Handy–Bessis bounds for the potential −2/r − 0.5r + 0.5r² (two dimensions, ℓ = 0)

A particle in two dimensions has H = ½p² + V(r), with V = −2/r − 0.5r + 0.5r² and ħ = m = 1. Its angular momentum is ℓ = 0. Bound the lowest level of this sector, E₀.

Bounds, including derived ones, are rounded outwards (lower ones down, upper ones up). Widths and widening factors come from the printed numbers.

The reduced radial function u obeys −0.5u″ + Uu = Eu, with U = −0.125r⁻² − 2r⁻¹ − 0.5r + 0.5r², and vanishes at the origin like √r. The lowest state has no node, so μₜ = ∫rᵗ Gu dr, with G = √r, are the moments of a positive measure. For a test function Gh, (H − E)Gh = GR with
  R = −0.5h″ − 0.5r⁻¹h′ + (0.5r² − 0.5r − 2r⁻¹ − E)h.
At E = E₀, ∫GRu dr = 0. Taking h = rᵗ gives
  0.5μₜ₊₂ − 0.5μₜ₊₁ − Eμₜ − 2μₜ₋₁ − 0.5t²μₜ₋₂ = 0
With μ₀ = 1, in terms of E, μ₁ and μ₋₁,
  μ₂ = 2E + μ₁ + 4μ₋₁
  μ₃ = 4 + 2E + μ₁ + 2Eμ₁ + 5μ₋₁
  μ₄ = 8 + 2E + 4E² + 5μ₁ + 4Eμ₁ + 5μ₋₁ + 8Eμ₋₁
  μ₅ = 8 + 18E + 8E² + 18μ₁ + 6Eμ₁ + 4E²μ₁ + 21μ₋₁ + 18Eμ₋₁

Their Hankel matrix must be positive, also when weighted by r⁻¹. For instance,
  μ₂ − μ₁² = 2E + μ₁ + 4μ₋₁ − μ₁² ≥ 0
  μ₁μ₃ − μ₂² = −4E² + 4μ₁ − 2Eμ₁ − 16Eμ₋₁ + 2Eμ₁² − 3μ₁μ₋₁ − 16μ₋₁² ≥ 0
Where that fails, some h has R > 0, which the integral above forbids at E₀. At E = −8.7,
  h = r⁶ − 6r⁵ + 15r⁴ − 20.3r³ + 16.8r² − 8.4r + 2.096
  h′ = 6r⁵ − 30r⁴ + 60r³ − 60.9r² + 33.6r − 8.4
  h″ = 30r⁴ − 120r³ + 180r² − 121.8r + 33.6
  R = 0.5r⁸ − 3.5r⁷ + 19.2r⁶ − 71.85r⁵ + 143.05r⁴ − 144.21r³ + 72.008r² − 16.378r + 1.4352 + 0.008r⁻¹
R is positive for r > 0, with minimum 0.025 at r ≈ 0.808. As h > 0 too, the local energy E + R/h exceeds E, and E₀ > −8.7 (Barta).
At E = −7,
  h = r⁶ + 500r⁵ − 2600r⁴ + 5600r³ − 6200r² + 3800r − 1020
  h′ = 6r⁵ + 2500r⁴ − 10400r³ + 16800r² − 12400r + 3800
  h″ = 30r⁴ + 10000r³ − 31200r² + 33600r − 12400
  R = 0.5r⁸ + 249.5r⁷ − 1543r⁶ + 7598r⁵ − 25118r⁴ + 43150r³ − 36210r² + 14310r − 2340 + 140r⁻¹
R is positive for r > 0, with minimum 19 at r ≈ 0.685. Here h changes sign at r ≈ 0.747. Kept only where h < 0, so that hR < 0, the test function is a trial state of energy below E, so E₀ < −7.
The table has the best bounds found as more moments are used, each with an exactly checked h. Diagonalization guides the search for E. The interval's width is relative to the first excitation energy in this sector, E₁ − E₀ ≈ 7.63.

moments up to | matrix size | E₀ | width | seconds
r² | 2 | none | — | 0.01
r⁴ | 3 | ≥ −24.2 | — | 0.03
r⁶ | 4 | [−10.6, −4.3] | 0.83 | 0.03
r⁸ | 5 | [−8.49, −7.2] | 0.17 | 0.04
r¹⁰ | 6 | [−8.14, −7.94] | 0.026 | 0.04
r¹² | 7 | [−8.086, −8.059] | 0.0035 | 0.06
r¹⁴ | 8 | [−8.0791, −8.0758] | 4.3×10⁻⁴ | 0.06
r¹⁶ | 9 | [−8.07829, −8.07790] | 5.1×10⁻⁵ | 0.08
r²⁰ | 11 | [−8.0781828, −8.0781781] | 6.2×10⁻⁷ | 0.1
r²⁴ | 13 | [−8.07818160, −8.07818155] | 6.6×10⁻⁹ | 0.2

With moments up to r¹⁰: leaving out the matrix weighted by r⁻¹ widens the interval to [−8.14, −0.4], by a factor of 39. Any positive factor may multiply both the measure and the test function, which changes the recursion. With moments up to r¹⁰, and factors scaled to the diagonalized state's size:

factor | E₀ | width
exp(−1.6r) | [−8.07859, −8.0766] | 2.6×10⁻⁴
exp(−4r) | [−8.07818187, −8.07818151] | 4.7×10⁻⁸
exp(−10r) | [−21.8, −8.060] | 1.8
exp(−2r²) | ≤ −8.02 | —
exp(−5r²) | ≤ −8.069 | —
exp(−14r²) | ≤ −7.73 | —

With the factor exp(−4r),
  R = −0.5h″ + (4 − 0.5r⁻¹)h′ + (0.5r² − 0.5r − 8 − E)h
  0.5μₜ₊₂ − 0.5μₜ₊₁ − [8 + E]μₜ + 4tμₜ₋₁ − 0.5t²μₜ₋₂ = 0
At E = −8.1,
  h = r² − 0.05r + 40
  h′ = 2r − 0.05
  h″ = 2
  R = 0.5r⁴ − 0.525r³ + 20.125r² − 12.005r + 1.8 + 0.025r⁻¹
R is positive for r > 0, with minimum 0.082 at r ≈ 0.307. Also h > 0, so E₀ > −8.1.
At E = −7.94,
  h = r² − 0.5r − 10
  h′ = 2r − 0.5
  h″ = 2
  R = 0.5r⁴ − 0.75r³ − 4.81r² + 13.03r − 3.4 + 0.25r⁻¹
R is positive for r > 0, with minimum 0.11 at r ≈ 0.147. Here h changes sign at r ≈ 3.42, so E₀ < −7.94.

moments up to | E₀ with this factor | width | seconds
r² | none | — | 0.1
r⁴ | [−8.094, −7.98] | 0.015 | 0.03
r⁶ | [−8.0790, −8.078155] | 1.1×10⁻⁴ | 0.04
r⁸ | [−8.0781822, −8.078158] | 3.2×10⁻⁶ | 0.04
r¹⁰ | [−8.07818187, −8.07818151] | 4.7×10⁻⁸ | 0.04

Together, these bounds put E₀ in [−8.07818160, −8.07818155].

Perturbation theory about the Coulomb potential −2/r, whose lowest state is √r exp(−4r), multiplies that state by 1 + h₁ + h₂ + …, with
  h₁ = (15r² − 16r³)/384
  h₂ = (675r² + 1200r³ + 10800r⁴ − 29184r⁵ + 20480r⁶)/23592960
Its partial sums, of the terms as rounded, compare with the best bounds on E₀ as follows.

order | energy term | sum | (sum − nearer bound)/(E₁ − E₀)
0 and 1 | −8.078125 | −8.078125000 | 7.4×10⁻⁶
2 | −15/262144 ≈ −0.000057220 | −8.078182220 | −8.1×10⁻⁸
3 | ≈ 0.000000698 | −8.078181522 | 3.7×10⁻⁹
4 | ≈ −0.000000075 | −8.078181597 | inside the bounds
5 | ≈ 0.000000012 | −8.078181585 | inside the bounds
6 | ≈ −0.000000003 | −8.078181588 | inside the bounds

Let E* be the lowest level for ℓ = 1. With test functions r^(3/2) exp(−4r) h,
  R = −0.5h″ + (4 − 1.5r⁻¹)h′ + (0.5r² − 0.5r − 8 + 4r⁻¹ − E)h
  0.5μₜ₊₂ − 0.5μₜ₊₁ − [8 + E]μₜ + 4(t + 1)μₜ₋₁ − 0.5t(t + 2)μₜ₋₂ = 0
  μ₂ = 16 + 2E + μ₁ − 8μ₋₁
  μ₃ = 2E + 17μ₁ + 2Eμ₁ − 5μ₋₁
  μ₄ = 264 + 66E + 4E² + 9μ₁ + 4Eμ₁ − 133μ₋₁ − 16Eμ₋₁
At E = −0.66,
  h = r⁴ − 0.2r³ + 1.3r² + 0.44r + 0.25
  h′ = 4r³ − 0.6r² + 2.6r + 0.44
  h″ = 12r² − 1.2r + 2.6
  R = 0.5r⁶ − 0.6r⁵ − 6.59r⁴ + 21.038r³ − 24.837r² + 13.7454r − 3.515 + 0.34r⁻¹
R is positive for r > 0, with minimum 0.013 at r ≈ 0.733. Also h > 0, so E* > −0.66.
At E = −0.61,
  h = r⁶ − 5r⁵ + 5r⁴ − 9r³ − 1.2r² − 3.66r − 1.024
  h′ = 6r⁵ − 25r⁴ + 20r³ − 27r² − 2.4r − 3.66
  h″ = 30r⁴ − 100r³ + 60r² − 54r − 2.4
  R = 0.5r⁸ − 3r⁷ − 2.39r⁶ + 57.95r⁵ − 177.05r⁴ + 252.78r³ − 193.814r² + 80.6594r − 16.91264 + 1.394r⁻¹
R is positive for r > 0, with minimum 0.0018 at r ≈ 0.655. Here h changes sign at r ≈ 4.35, so E* < −0.61.
Moments up to r¹⁰ put E* in [−0.6243, −0.6220], and E* − E₀ in [7.45388, 7.45619].